Ising model on the 1/5-depleted square lattice, with J₁, J₁′, J₂, J₂′, J₃ and J₄

The infinite 1/5-depleted square lattice consists of the integer points (x, y) with x + 2y not divisible by 5, with metric R² = x² + y². Each site has a spin σ = ±1, and H = Σ J σᵢσⱼ, counting each pair once, with couplings labelled by symmetry class.

class | R² | example | pairs per site
1 | 1 | (1,0) to (2,0) | 1
1′ | 1 | (0,1) to (1,1) | 1/2
2 | 2 | (1,0) to (0,1), ends share no class-1 neighbours | 1
2′ | 2 | (1,0) to (2,1), ends share 2 class-1 neighbours | 1/2
3 | 4 | (1,0) to (3,0), a site at its midpoint | 1
4 | 5 | (−1,0) to (1,1) | 1

Bound the ground-state energy per site, E₀, for (J₁, J₁′, J₂, J₂′, J₃, J₄) = (5, 5, 3, 3, −3, −2), (−3, 2, −1, 1, −1, 1), (3, 1, −1, −1, 1, −3), (4, 1, −1, 1, 1, 1) and (10, 3, 5, 6, 8, −10).

With spatial averages C = ⟨σᵢσⱼ⟩, the energy per site is E = J₁C₁ + (1/2)J₁′C₁′ + J₂C₂ + (1/2)J₂′C₂′ + J₃C₃ + J₄C₄. An inequality that holds in every state of a small cluster can be averaged over all the cluster's symmetry images. That makes it a linear constraint on these moments in any configuration, periodic or not. Below, a, b, c, … are the values on a cluster's sites, in order, and brackets give the classes of their pairs. Each step adds a constraint that the last optimum violates, and minimizes E again. The steps were picked from a wider search, with the final certificate known.

For (5, 5, 3, 3, −3, −2), E = 5C₁ + (5/2)C₁′ + 3C₂ + (3/2)C₂′ − 3C₃ − 2C₄. Term by term, E ≥ −17 at the moments (C₁, C₁′, C₂, C₂′, C₃, C₄) = (−1, −1, −1, −1, 1, 1).
On the right triangle a (1,0), b (0,1), c (1,1) [ac in class 1; bc in 1′; ab in 2], ⟨(a+b+c)²⟩ = 3 + 2C₁ + 2C₁′ + 2C₂ ≥ 1, as the sum is odd, so L₁ = 1 + C₁ + C₁′ + C₂ ≥ 0. It was −2 at the last optimum; now linear programming gives E ≥ −12 at (−1, 1, −1, −1, 1, 1).
On the right triangle a (1,0), b (2,0), c (1,1) [ab, ac in 1; bc in 2′], (a+b+c)² ≥ 1 gives L₂ = 1 + 2C₁ + C₂′ ≥ 0. It was −2; now E ≥ −19/2 at (0, 0, −1, −1, 1, 1).
On (0,1), (1,1), (0,3) [ab in 1′; ac in 3; bc in 4], (a+b−c)² ≥ 1 gives L₃ = 1 + C₁′ − C₃ − C₄ ≥ 0. It was −1; now E ≥ −9 at (−1, 1, −1, 1, 1, 1).
On (−1,0), (0,1), (1,1) [bc in 1′; ab in 2; ac in 4], (a+b−c)² ≥ 1 gives L₄ = 1 − C₁′ + C₂ − C₄ ≥ 0. It was −2; now E ≥ −15/2 at (0, 0, −1, −1, 1, 0).
The certificate is E + 15/2 = 2L₁ + (3/2)L₂ + (5/4)L₃ + (3/4)L₄ + (1/4)(1 + C₂) + (7/4)(1 − C₃), in which no term is negative. From above, a search of periodic cells suggests σ = −1 only where y ≡ 0 mod 2 (8-site cell). Per cell 4 of 8, 2 of 4, 8 of 8, 4 of 4, 0 of 8 and 4 of 8 pairs are antiparallel, which matches the optimum, so E₀ = −15/2.
Relative to the ordering energy (a uniformly random configuration’s energy minus this one’s), 15/2, the gap went 127%, 60%, 27%, 20%, 0, and dropping one constraint reopens it to 33% (L₁), 38% (L₂), 23% (L₃) or 20% (L₄). For general couplings the multipliers are J₁ − J₂′ on L₁, J₂′/2 on L₂, (J₁′ + 2J₂′ − 2J₁ − 2J₄)/4 on L₃, (2J₁ − J₁′ − 2J₂′ − 2J₄)/4 on L₄, (J₁′ + 4J₂ + 6J₂′ + 2J₄ − 6J₁)/4 on (1 + C₂) and (2J₁ − J₁′ − 2J₂′ − 4J₃ + 2J₄)/4 on (1 − C₃). Varying J₁′ alone, the proof holds for 4 ≤ J₁′ ≤ 8.

For (−3, 2, −1, 1, −1, 1), E = −3C₁ + C₁′ − C₂ + (1/2)C₂′ − C₃ + C₄. With L₁ to L₄, E ≥ −15/2 at (1, −1, 1, −1, 1, −1).
On (1,0), (2,0), (3,0) [ab in 1; bc in 1′; ac in 3], (b+c−a)² ≥ 1 gives L₅ = 1 − C₁ + C₁′ − C₃ ≥ 0. It was −2; now E ≥ −11/2 at (1, −1, 1, −1, −1, −1).
On the sites of L₂, (b+c−a)² ≥ 1 gives L₆ = 1 − 2C₁ + C₂′ ≥ 0. It was −2; now E ≥ −9/2 at (1, −1, 1, 1, −1, −1).
On (1,0), (0,1), (2,1) [ab in 2; ac in 2′; bc in 3], (b+c−a)² ≥ 1 gives L₇ = 1 − C₂ − C₂′ + C₃ ≥ 0. It was −2, but (1, 1, 1, 1, 1, −1) still reaches −9/2.
On the sites of L₄, (a−b+c)² ≥ 1 gives L₈ = 1 − C₁′ − C₂ + C₄ ≥ 0. It was −2; now E ≥ −23/6 at (1/3, −1, 1, −1/3, −1/3, −1).
On the sites of L₃, (a+b+c)² ≥ 1 gives L₉ = 1 + C₁′ + C₃ + C₄ ≥ 0. It was −4/3; now E ≥ −7/2 at (1, 0, 0, 1, 0, −1).
The certificate is E + 7/2 = (3/2)L₅ + (3/4)L₆ + (1/4)L₇ + (3/4)L₈ + (1/4)L₉. Take σ = −1 only where 2x − y ≡ 1, 2, 3, 4 mod 10 (8-site cell). Per cell 0 of 8, 2 of 4, 4 of 8, 0 of 4, 4 of 8 and 8 of 8 pairs are antiparallel, which matches the optimum, so E₀ = −7/2.
Relative to the ordering energy, 7/2, the gap went 114%, 57%, 29%, 29%, 9.5%, 0, and dropping one constraint reopens it to 86% (L₅), 38% (L₆), 9.5% (L₇), 29% (L₈) or 9.5% (L₉). The simpler choice of σ = +1 everywhere has moments (1, 1, 1, 1, 1, 1), so the certificate's nonzero term is L₉ = 4, and it lies (1/4)·4 = 1 above the lower bound.

For (3, 1, −1, −1, 1, −3), E = 3C₁ + (1/2)C₁′ − C₂ − (1/2)C₂′ + C₃ − 3C₄. With L₁ to L₉, E ≥ −13/2 at (−1, 0, 0, 1, 0, 1).
The certificate is E + 13/2 = (1/4)L₁ + (3/4)L₂ + (1/4)L₃ + (5/4)L₇ + (5/4)(1 + C₁) + (11/4)(1 − C₄). Take σ = −1 only where 2x − y ≡ 1, 4, 7, 8 mod 10 (8-site cell). Per cell 8 of 8, 2 of 4, 4 of 8, 0 of 4, 4 of 8 and 0 of 8 pairs are antiparallel, which matches the optimum, so E₀ = −13/2.
Relative to the ordering energy, 13/2, dropping one constraint reopens the gap to 7.7% (L₁), 23% (L₂), 7.7% (L₃) or 38% (L₇). As C₂′ = 1 + L₂ − 2(1 + C₁), and C₂′ ≤ 1 always, any configuration within ε of E₀ has 1 − (8/5)ε ≤ C₂′ ≤ 1.

For (4, 1, −1, 1, 1, 1), E = 4C₁ + (1/2)C₁′ − C₂ + (1/2)C₂′ + C₃ + C₄. With L₁ to L₉, E ≥ −5 at (−1, −1, 1, 1, 1, −1).
The certificate is E + 5 = (3/2)L₂ + L₇ + (1 + C₁) + (1/2)(1 + C₁′) + (1 + C₄). Take σ = −1 only where x + y ≡ 0 mod 2 (8-site cell). Per cell 8 of 8, 4 of 4, 0 of 8, 0 of 4, 0 of 8 and 8 of 8 pairs are antiparallel, which matches the optimum, so E₀ = −5.
Relative to the ordering energy, 5, dropping one constraint reopens the gap to 30% (L₂) or 10% (L₇). For general couplings the multipliers are (J₂′ + 2J₃)/2 on L₂, J₃ on L₇, J₁ − J₂′ − 2J₃ on (1 + C₁), J₁′/2 on (1 + C₁′), −J₂ − J₃ on (1 − C₂) and J₄ on (1 + C₄). Varying J₃ alone, the proof holds for 0 ≤ J₃ ≤ 1.

For (10, 3, 5, 6, 8, −10), E = 10C₁ + (3/2)C₁′ + 5C₂ + 3C₂′ + 8C₃ − 10C₄. With L₁ to L₉, E ≥ −247/10 at (−3/5, −1/5, −1/5, 1/5, −1, 1).
On the sites of L₅, (a+b+c)² ≥ 1 gives L₁₀ = 1 + C₁ + C₁′ + C₃ ≥ 0. It was −4/5; now E ≥ −21 at (0, 0, 0, −1, −1, 1).
On the sites of L₇, (a+b+c)² ≥ 1 gives L₁₁ = 1 + C₂ + C₂′ + C₃ ≥ 0. It was −1; now E ≥ −121/6 at (−1/3, 1/3, 1/3, −1/3, −1, 1).
On the sites of L₃, (a−b+c)² ≥ 1 gives L₁₂ = 1 − C₁′ + C₃ − C₄ ≥ 0. It was −4/3; now E ≥ −115/6 at (−1/3, −1/3, −1/3, −1/3, −1/3, 1).
On a (1,−1), b (1,0), c (2,0), d (0,1), e (1,1), f (2,1) [bc, be, cf, ef in 1; ab, de in 1′; ac, bd in 2; bf, ce in 2′; ae, df in 3; ad in 4; af, cd in a further class 4″, with R² = 5], ⟨(2a+b+2c−d+e+f)²⟩ = 12 + 12C₁ + 2C₁′ + 6C₂ + 6C₂′ + 2C₃ − 4C₄, so L₁₃ = 6 + 6C₁ + C₁′ + 3C₂ + 3C₂′ + C₃ − 2C₄ ≥ 0. It was −2/3; now E ≥ −483/26 at (−3/13, −5/13, −5/13, −3/13, −5/13, 1).
On (2,0), (0,1), (2,2) [ac in 3; bc in 4; ab in 4″], (a−b+c)² ≥ 1 gives 1 + C₃ − C₄ − C₄″ ≥ 0. On a (1,0), b (2,0), c (0,1), d (1,1), e (2,1) [ab, ad, be, de in 1; cd in 1′; ac in 2; ae, bd in 2′; ce in 3; bc in 4″], ⟨(a+b+c+d+e)²⟩ = 5 + 8C₁ + 2C₁′ + 2C₂ + 4C₂′ + 2C₃ + 2C₄″ ≥ 1, so 2 + 4C₁ + C₁′ + C₂ + 2C₂′ + C₃ + C₄″ ≥ 0. Adding these two cancels C₄″ and leaves L₁₄ = 3 + 4C₁ + C₁′ + C₂ + 2C₂′ + 2C₃ − C₄ ≥ 0. It was −12/13; now E ≥ −69/4 at (0, −1/2, −1/2, 0, −1/2, 1).
The certificate is E + 69/4 = (55/16)L₄ + (17/4)L₁₀ + (1/8)L₁₁ + (3/4)L₁₂ + (23/16)L₁₄ + (35/8)(1 − C₄). Take σ = −1 only where 4x + 3y ≡ 1, 3, 6, 8, 12, 14, 17, 19 mod 20 (16-site cell). Per cell 8 of 16, 6 of 8, 12 of 16, 4 of 8, 12 of 16 and 0 of 16 pairs are antiparallel, which matches the optimum, so E₀ = −69/4.
Relative to the ordering energy, 69/4, the gap went 43%, 22%, 17%, 11%, 7.7%, 0, and dropping one constraint reopens it to 3.8% (L₁₀), 0.48% (L₁₁), 4.3% (L₁₂) or 7.7% (L₁₄). Dropping just L₄ costs nothing. As C₃ = −1/2 − (1/8)L₄ + (1/2)L₁₀ + (1/4)L₁₁ + (1/2)L₁₂ − (1/8)L₁₄ − (1/4)(1 − C₄), any configuration within ε of E₀ has −1/2 − (2/23)ε ≤ C₃ ≤ −1/2 + 2ε.

The searches whose results were kept took 0.06 s, with candidate clusters and inequalities already listed.